A one-dimensional cluster ABC with contact forces

The real line holds one particle A of mass 3, one particle B of mass 1 and one particle C of mass 5. H = Σpᵢ²/2mᵢ + Σgᵢⱼδ(xᵢ − xⱼ) over three pairs (ħ = 1), where g(AB) = −1, g(AC) = −1 and g(BC) = −2. Is ABC stable, and where is the bottom E of its spectrum?

Decimal bounds, including those on the margin of stability, are rounded outwards (lower ones down, upper ones up). Percentages come from the printed bounds.

A pair of reduced mass μ has the cusp exp(−κ|x|), with κ = −μg: κ(AB) = 1 × 3/4 = 3/4, κ(AC) = 1 × 15/8 = 15/8 and κ(BC) = 2 × 5/6 = 5/3. So AB is bound at −½ × 3/4 × 1 = −3/8, AC is bound at −½ × 15/8 × 1 = −15/16 and BC is bound at −½ × 5/3 × 2 = −5/3.

Hall–Post: the internal kinetic energy is the sum of the pairs' relative ones with weights (mᵢ + mⱼ)/9, and each weight divides that pair's energy. That gives E ≥ −(3/8)/(4/9) − (15/16)/(8/9) − (5/3)/(2/3) = −563/128 ≥ −4.3985.

Barta: E is at least the least Hψ/ψ of any positive ψ. The product ψ of the three cusps cancels every δ, and decays in each gap at the rate a = Σκ of the pairs spanning it. With vᵢ = −∂ᵢ ln ψ/mᵢ, the three orderings up to reflection have
ordering | a | v | Hψ/ψ = −Σ½mv² | probability
ABC | 21/8, 85/24 | −7/8, −11/12, 17/24 | −147/128 − 121/288 − 1445/1152 = −271/96 | 29/103
ACB | 21/8, 29/12 | −7/8, 1/24, 29/12 | −147/128 − 5/1152 − 841/288 = −391/96 | 85/206
BAC | 29/12, 85/24 | −29/12, −3/8, 17/24 | −841/288 − 27/128 − 1445/1152 = −421/96 | 63/206
The least value, in BAC, proves E ≥ −421/96 ≥ −4.3855. The probabilities go as 1/Πa, and averaging gives E ≤ −18869/4944 ≤ −3.8165.

The v need not be a gradient. Squaring ∂ᵢ + mᵢvᵢ proves E ≥ −max Σ½mv² whenever the separation speeds of two neighbours, before and after their exchange, add up to at least −2g: 2 for AB, 2 for AC and 4 for BC. The optimum rounds to this, with v reversed and negated in mirror images.
ordering | v | Σ½mv²
ABC | −1.07, −0.94, 0.83 | 3.8814
ACB | −0.89, 0.07, 2.3 | 3.8454
BAC | −2.24, −0.37, 0.67 | 3.8364
In ACB, for instance, AC has 0.96 + 1.04 = 2 with CAB and CB has 2.23 + 1.77 = 4 with ABC. Hence E ≥ −3.8814.

For an upper bound, let the rate in a gap depend freely on the two groups that it separates: a = 2.8 for A–BC, 2.3 for B–AC and 3.7 for C–AB.
ordering | probability, rounded to sum to 1 | v | Σ½mv² | contacts Σga
ABC | 0.2614 | −14/15, −0.9, 0.74 | 3.081 | −2.8 − 7.4 = −10.2
ACB | 0.4204 | −14/15, 0.1, 2.3 | 3.977 | −2.8 − 4.6 = −7.4
BAC | 0.3182 | −2.3, −7/15, 0.74 | 4.341 | −2.3 − 3.7 = −6
The unrounded entries give E ≤ −3.8280, and sums of 3, 8 and 24 such functions give −3.8318, −3.8347 and −3.8353 (0.30 s).

Against E ≤ −3.8353, relative gaps are 15% for Hall–Post, 14% for Barta and 0.41% for the unrounded v, whose bound is −3.8509 (5 ms). Uncertified, the optimum's multipliers (and the trial state) give probability 0.425 (0.419) to ACB, 0.338 (0.324) to BAC and 0.237 (0.257) to ABC, while ⟨δ⟩ is 1.52 (1.48) for AB, 2.26 (2.30) for AC and 1.96 (1.94) for BC.

Thresholds are −5/3 for A + BC, −15/16 for B + AC and −3/8 for C + AB. So ABC is stable, by at least 2.1686 and at most 2.1843, against A + BC.